Handy–Bessis bounds for the well x⁶ + 0.25x⁴

A particle on the whole line has H = ½p² + V, with V = x⁶ + 0.25x⁴ and ħ = m = 1. Bound the lowest level, E₀.

Bounds, including derived ones, are rounded outwards (lower ones down, upper ones up). Widths come from the printed numbers.

The lowest state has no node, so μₜ = ∫xᵗψ dx are the moments of a positive measure. For a test function h, (H − E)h = R with
  R = −0.5h″ + (x⁶ + 0.25x⁴ − E)h.
At E = E₀, ∫Rψ dx = 0. Taking h = xᵗ for even t gives
  μₜ₊₆ + 0.25μₜ₊₄ − Eμₜ − 0.5t(t − 1)μₜ₋₂ = 0
With μ₀ = 1, in terms of E, μ₂ and μ₄,
  μ₆ = E − 0.25μ₄
  μ₈ = (16 − 4E + 16Eμ₂ + μ₄)/16
  μ₁₀ = (−16 + 4E + 384μ₂ − 16Eμ₂ − μ₄ + 64Eμ₄)/64
  μ₁₂ = (16 − 4E + 256E² − 384μ₂ + 16Eμ₂ + 3841μ₄ − 128Eμ₄)/256
  μ₁₄ = (−16 + 29700E − 512E² + 384μ₂ − 16Eμ₂ + 1024E²μ₂ − 11009μ₄ + 192Eμ₄)/1024

Their Hankel matrix must be positive. For instance,
  μ₂μ₆ − μ₄² = Eμ₂ − 0.25μ₂μ₄ − μ₄² ≥ 0
  μ₄μ₈ − μ₆² = −E² + μ₄ + 0.25Eμ₄ + Eμ₂μ₄ ≥ 0
Where that fails, some h has R > 0, which the integral above forbids at E₀. At E = 0.6,
  h = x⁴ − 5x² + 7
  h″ = 12x² − 10
  R = x¹⁰ − 4.75x⁸ + 5.75x⁶ + 1.15x⁴ − 3x² + 0.8
R is positive, with minimum 0.031 at x ≈ ±0.671. As h > 0 too, the local energy E + R/h exceeds E, and E₀ > 0.6 (Barta).
At E = 0.9,
  h = x⁶ − 10x⁴ + 36x² − 41
  h″ = 30x⁴ − 120x² + 72
  R = x¹² − 9.75x¹⁰ + 33.5x⁸ − 32.9x⁶ − 16.25x⁴ + 27.6x² + 0.9
R is positive, with minimum 0.90 at x = 0. Here h changes sign at x ≈ ±1.46. Kept only where h < 0, so that hR < 0, the test function is a trial state of energy below E, so E₀ < 0.9.
The table has the best bounds found as more moments are used, each with an exactly checked h. Diagonalization guides the search for E. The interval's width is relative to the first excitation energy, E₁ − E₀ ≈ 1.99.

moments up to | largest parity block | E₀ | width | seconds
x⁶ | 2 | ≥ −0.01 | — | 0.02
x⁸ | 3 | ≥ −0.01 | — | 0.02
x¹⁰ | 3 | ≥ 0.61 | — | 0.02
x¹² | 4 | [0.63, 0.85] | 0.11 | 0.03
x¹⁴ | 4 | [0.63, 0.743] | 0.057 | 0.03
x¹⁶ | 5 | [0.705, 0.743] | 0.019 | 0.04
x²⁰ | 6 | [0.713, 0.7233] | 0.0052 | 0.04
x²⁴ | 7 | [0.72166, 0.7229] | 6.2×10⁻⁴ | 0.05
x²⁸ | 8 | [0.72197, 0.72209] | 6.0×10⁻⁵ | 0.06
x³² | 9 | [0.722010, 0.7220321] | 1.1×10⁻⁵ | 0.08
x⁴⁰ | 11 | [0.72202937, 0.72202965] | 1.4×10⁻⁷ | 0.1

Any positive factor may multiply both the measure and the test function, which changes the recursion. With moments up to x¹², and factors scaled to the diagonalized state's size:

factor | E₀ | width
exp(−0.4x²) | [0.693, 0.92] | 0.11
exp(−x²) | [0.63, 0.78] | 0.075
exp(−3x²) | [0.51, 1.06] | 0.28
exp(−0.3x⁴) | [0.58, 0.78] | 0.10
exp(−0.8x⁴) | ≤ 0.90 | —
exp(−2x⁴) | ≤ 1.12 | —

With the factor exp(−x²),
  R = −0.5h″ + 2xh′ + (x⁶ + 0.25x⁴ − 2x² + 1 − E)h
  μₜ₊₆ + 0.25μₜ₊₄ − 2μₜ₊₂ + [(2t + 1) − E]μₜ − 0.5t(t − 1)μₜ₋₂ = 0
At E = 0.713,
  h = x⁸ − 3.2x⁶ − 3x⁴ + 7.2x² + 25.5
  h′ = 8x⁷ − 19.2x⁵ − 12x³ + 14.4x
  h″ = 56x⁶ − 96x⁴ − 36x² + 14.4
  R = x¹⁴ − 2.95x¹² − 5.8x¹⁰ + 29.137x⁸ − 34.0184x⁶ + 15.114x⁴ − 2.1336x² + 0.1185
R is positive, with minimum 0.025 at x ≈ ±0.318. Also h > 0, so E₀ > 0.713.
At E = 0.734,
  h = x¹⁰ − 10x⁸ + 26x⁶ + 20x⁴ − 46x² − 172
  h′ = 10x⁹ − 80x⁷ + 156x⁵ + 80x³ − 92x
  h″ = 90x⁸ − 560x⁶ + 780x⁴ + 240x² − 92
  R = x¹⁶ − 9.75x¹⁴ + 21.5x¹² + 66.766x¹⁰ − 300.66x⁸ + 375.416x⁶ − 175.68x⁴ + 27.764x² + 0.248
R is positive, with minimum 0.25 at x = 0. Here h changes sign at x ≈ ±1.72, so E₀ < 0.734.

moments up to | E₀ with this factor | width | seconds
x⁶ | ≥ 0.06 | — | 0.01
x⁸ | [0.53, 1.31] | 0.39 | 0.02
x¹⁰ | [0.53, 0.79] | 0.13 | 0.03
x¹² | [0.63, 0.78] | 0.075 | 0.03
x¹⁴ | [0.715, 0.78] | 0.033 | 0.03
x¹⁶ | [0.715, 0.731] | 0.0080 | 0.04
x²⁰ | [0.7214, 0.7231] | 8.5×10⁻⁴ | 0.04
x²⁴ | [0.72181, 0.722065] | 1.3×10⁻⁴ | 0.05
x²⁸ | [0.7220255, 0.722060] | 1.7×10⁻⁵ | 0.06
x³² | [0.7220264, 0.7220305] | 2.1×10⁻⁶ | 0.07
x⁴⁰ | [0.72202951, 0.72202955] | 2.0×10⁻⁸ | 0.1

Perturbation theory about the oscillator 2x², whose lowest state is exp(−x²), multiplies that state by 1 + h₁ + h₂ + …, with
  h₁ = (21x² − 18x⁴ − 8x⁶)/96
  h₂ = (90765x² + 63450x⁴ + 22080x⁶ + 14880x⁸ + 8064x¹⁰ + 1280x¹²)/368640
Its partial sums, of the terms as rounded, compare with the best bounds on E₀ as follows.

order | energy term | sum | (sum − nearer bound)/(E₁ − E₀)
0 and 1 | 25/32 ≈ 0.7813 | 0.7813 | 0.030
2 | −2017/8192 ≈ −0.2462 | 0.5351 | −0.094
3 | ≈ 1.5898 | 2.1249 | 0.70
4 | ≈ −18.8553 | −16.7304 | −8.8
5 | ≈ 347.4265 | 330.6961 | 170

Let E* be the lowest level for odd states. With test functions x exp(−x²) h,
  R = −0.5h″ + (2x − x⁻¹)h′ + (x⁶ + 0.25x⁴ − 2x² + 3 − E)h
  μₜ₊₆ + 0.25μₜ₊₄ − 2μₜ₊₂ + [(2t + 3) − E]μₜ − 0.5t(t + 1)μₜ₋₂ = 0
  μ₆ = −3 + E + 2μ₂ − 0.25μ₄
  μ₈ = (60 − 4E − 120μ₂ + 16Eμ₂ + 33μ₄)/16
  μ₁₀ = (−444 + 132E + 1016μ₂ − 16Eμ₂ − 769μ₄ + 64Eμ₄)/64
At E = 2.65,
  h = x⁸ − 2x⁶ − 7x⁴ + 4.4x² + 42
  h′ = 8x⁷ − 12x⁵ − 28x³ + 8.8x
  h″ = 56x⁶ − 60x⁴ − 84x² + 8.8
  R = x¹⁴ − 1.75x¹² − 9.5x¹⁰ + 23x⁸ − 3.6x⁶ − 14.75x⁴ + 5.14x² + 1.5
R is positive, with minimum 0.38 at x ≈ ±0.879. Also h > 0, so E* > 2.65.
At E = 2.9,
  h = x⁸ − 40x⁶ + 700x⁴ − 200x² − 2700
  h′ = 8x⁷ − 240x⁵ + 2800x³ − 400x
  h″ = 56x⁶ − 1200x⁴ + 8400x² − 400
  R = x¹⁴ − 39.75x¹² + 688x¹⁰ + 71.1x⁸ − 4670x⁶ + 6235x⁴ − 2420x² + 330
R is positive, with minimum 25 at x ≈ ±1.16. Here h changes sign at x ≈ ±1.51, so E* < 2.9.
Moments up to x⁴⁰ put E* in [2.71242126, 2.71242145], and E* − E₀ in [1.99039171, 1.99039194].